An exciton screened by a two-dimensional electron gas in a magnetic field

Static Thomas–Fermi screening with length r₀ = 0.5 gives v = 1/r − ∫₀^∞ e^(−t) dt/√(r² + 0.25t²). In excitonic units the relative motion in the continuum plane has H = −½∇² + V, with V = −v + 0.125r² for equal masses and zero pseudomomentum in a field B = 1. Enclose E, the lowest level with angular momentum m = 0.

Bounds are rounded outwards (lower ones down, upper ones up), and coefficients so as to raise the parabola. Gaps and percentages come from the printed numbers.

Near 0, v ≈ 1/r − 2 ln(0.5615/r), and far out v ≈ 0.25/r³ − 0.5625/r⁵. Since V ≥ −1/r, the Coulomb level with no nodes, n = 1/2, gives E ≥ −1²/(2·0.5²) = −2. V is concave in r², so it lies below the parabola −0.1419 + 0.1705r² that touches at r = 1.3. Its frequency is ω = √0.341, so E ≤ −0.1419 + ω ≤ 0.4421.

The positive function ψ = (r + 0.19)^(−0.171) exp(−1.1r) has
  Hψ/ψ = V − 0.605 + 1/r − 0.6381/(r + 0.19) − 0.1001205/(r + 0.19)².
Interval arithmetic shows that this exceeds −0.22 everywhere, so by Barta's theorem E does too.
Some values, each from the unrounded v:
r | r·v | V | parabola | Hψ/ψ
0.02 | 0.865 | −43.3 | −0.142 | 0.832
0.07 | 0.691 | −9.87 | −0.141 | −0.126
0.2 | 0.462 | −2.31 | −0.135 | −0.205
0.4 | 0.295 | −0.718 | −0.115 | −0.192
0.5 | 0.245 | −0.460 | −0.0993 | −0.200
0.7 | 0.178 | −0.193 | −0.0584 | −0.212
1 | 0.119 | 0.00616 | 0.0286 | −0.206
2 | 0.0452 | 0.477 | 0.540 | 0.0601
4 | 0.0140 | 2.00 | 2.59 | 1.48

Temple's E ≥ ⟨H⟩ − variance/(ρ − ⟨H⟩) needs a floor ρ under all but one level of m = 0. Counting nodes in a staircase below V gives ρ = 1.13. The trial φ = exp(−2r) has Hφ = (−2)exp(−2r) + (V + 1/r)φ, so ⟨H⟩ ≈ 2.0000 − 2.0454 + 0.0469 = 0.0015, the first term being kinetic, with variance 1.03. Subtracting 1.03/1.13 gives E ≥ −0.92.

Lehmann's and Ritz's bounds from (1 + (α − 2)r)exp(−αr), with a geometric sequence of α chosen afresh in each row. The moments (uncertified) are Ritz's, and the variance is that of the mixture with the highest Temple bound. Gaps are relative to the last ⟨v⟩.
functions | first α | ratio | ⟨r⟩ | ⟨v⟩ | variance | lower | upper | gap/⟨v⟩ | seconds, given the α
1 | 2 | – | 0.500 | 2.05 | 1.0 | −0.92 | 0.01 | 0.74 | 0.06
2 | 2 | 1.5 | 0.694 | 1.28 | 0.056 | −0.208 | −0.164 | 0.035 | 0.03
3 | 2 | 1.5 | 0.704 | 1.28 | 0.050 | −0.195 | −0.164 | 0.025 | 0.04
5 | 2 | 1.5 | 0.717 | 1.26 | 0.0078 | −0.1708 | −0.1667 | 0.0033 | 0.05
8 | 2 | 1.5 | 0.719 | 1.26 | 9.5e-4 | −0.16727 | −0.16687 | 3.2e-4 | 0.08
12 | 2 | 1.3 | 0.719 | 1.26 | 4.0e-4 | −0.16709 | −0.16691 | 1.4e-4 | 0.1
17 | 1 | 1.3 | 0.719 | 1.26 | 3.9e-5 | −0.166960 | −0.166929 | 2.5e-5 | 0.2

So −0.166960 ≤ E ≤ −0.166929. Half of the variance comes from r < 0.095 with one function, and from r < 0.0010 with 17. Relative to ⟨v⟩, the earlier lower bounds fall short of the best upper one by 145% (Coulomb) and 4.2% (Barta).

Some low levels:
m, level | parabola | lower | upper
0, 1 | 0.4421 | −0.1670 | −0.1669
1, 1 | 0.9773 | 0.9424 | 0.9425
0, 2 | 1.4868 | 1.1662 | 1.1668
2, 1 | 1.4868 | 1.4757 | 1.4758
1, 2 | 1.993 | 1.9420 | 1.9422
0, 3 | 2.494 | 2.2239 | 2.2251
So 2p lies at least 0.223 below 2s.